Model of an ion on sidebands of two modes: lowest level of a sector

A doublet (σz = ±1, σ₊ = σ₋† = |↑⟩⟨↓|) couples to untruncated oscillators a and b. In units of a's quantum,
H = a†a + b†b + 1.5σz + 0.4(a²σ₊ + a†²σ₋) + 0.8(b†σ₊ + bσ₋).
Enclose the lowest energy E among the states that H connects to |0,0,↓⟩ (no quanta in a, none in b).

Bounds are rounded outwards (lower ones down, upper ones up). Gaps, misses and percentage errors come from the printed numbers.

a²σ₊ annihilates |0,0,↓⟩, and b†σ₊ and a†²σ₋ alternately generate |0,0,↓⟩, |0,1,↑⟩, |2,1,↓⟩, |2,2,↑⟩, |4,2,↓⟩, …. In this chain d(n) = ⟨n|H|n⟩ and β(n) = ⟨n−1|H|n⟩², counting sites from 0.
|2j,j,↓⟩: d(2j) = 2j + j − 1.5 = 3j − 1.5, β(2j) = 0.16(2j)(2j−1).
|2j,j+1,↑⟩: d(2j+1) = 2j + (j+1) + 1.5 = 3j + 2.5, β(2j+1) = 0.64(j+1).
Thus d = −1.5, 2.5, 1.5, 5.5, 4.5, 8.5, 7.5, 11.5, … and β = 0, 0.64, 0.32, 1.28, 1.92, 1.92, 4.8, 2.56, ….

For any weight q > 0, a link can lower the energy by at most qψ(n)² + (β/q)ψ(n−1)², by a completed square. So H ≥ diag R, with R(n) = d(n) − q(n) − β(n+1)/q(n+1) and q(0) = 0. The weights q(2j) = 2j and q(2j+1) = 2.5(j+1) give
R(2j) = 3j − 1.5 − 2j − 0.256 = j − 1.756,
R(2j+1) = 3j + 2.5 − 2.5(j+1) − 0.16(2j+1) = 0.18j − 0.16.
So R = −1.756, −0.16, −0.756, 0.02, 0.244, … and E ≥ R(0) = −1.756.

Now keep sites 0 to 3 exact. For the tail, q(2j) = 1.25(2j) and q(2j+1) = 2.5(j+1) give
R(2j) = 3j − 1.5 − 1.25(2j) − 0.256 = 0.5j − 1.756,
R(2j+1) = 3j + 2.5 − 2.5(j+1) − 0.128(2j+1) = 0.244j − 0.128.
Beyond site 3, R(n) ≥ R(4) = −0.756 ≥ x = −1.6582, so there the pivots of H − x, eliminated inwards by p(n) = d(n) − x − β(n+1)/p(n+1), are at least q(n). From q(4) = 5, rounding down:
p(3): 7.1582 − 1.92/5 → 6.7742
p(2): 3.1582 − 1.28/6.7742 → 2.9692
p(1): 4.1582 − 0.32/2.9692 → 4.0504
p(0): 0.1582 − 0.64/4.0504 → 0.0001
All are positive, so E ≥ −1.6582. The state ψ = (200, −40, 8, −1) has Σψ² = 41665 and Σdψ² = −60000 + 4000 + 96 + 5.5 = −55898.5, and the links subtract 2(8000√0.64 + 320√0.32 + 8√1.28) ≥ 13180.1, so ⟨H⟩ ≤ (−55898.5 − 13180.1)/41665 ≤ −1.6579.

The coupling lowers the level by S = d(0) − E ≈ 0.158. Each row is a separate certificate, whose pivots keep more digits than the worked ones.
last site kept | lower (pivots) | upper (chain cut there) | gap/S | time
1 | −1.6588 | −1.6540 | 0.030 | 3 ms
2 | −1.65811 | −1.65777 | 0.0022 | 4 ms
3 | −1.658016 | −1.658001 | 9.5e-5 | 4 ms
4 | −1.65801324 | −1.65801272 | 3.3e-6 | 4 ms
5 | −1.658013121 | −1.658013094 | 1.7e-7 | 4 ms

The bound −1.756 misses by 62% of S, of which 63% is ⟨R⟩ − R(0) and 37% the dropped squares. Uncertified, ⟨a†a⟩ ≈ 0.00280, ⟨b†b⟩ ≈ 0.0389 and ⟨σz⟩ ≈ −0.925.

Second-order perturbation theory about site 0 gives −1.5 − 0.64/4 ≈ −1.6600000, which is too low by 1.3% of S. Fourth order adds (0.64/4²)(0.64/4 − 0.32/3) ≈ 0.0021333, and the sum, −1.6578667, is too high by 0.093% of S.

With the couplings scaled by λ, new round weights, and the miss and S taken from each row's upper bound:
λ | bound from the least R | E | its miss/S
0.25 | −1.51600 | [−1.51000, −1.50999] | 60%
0.5 | −1.5640 | [−1.5399, −1.5398] | 61%
1.5 | −2.076 | [−1.851, −1.850] | 65%
2 | −3.100 | [−2.116, −2.115] | 160%
3 | −7.26 | [−3.01, −3.00] | 284%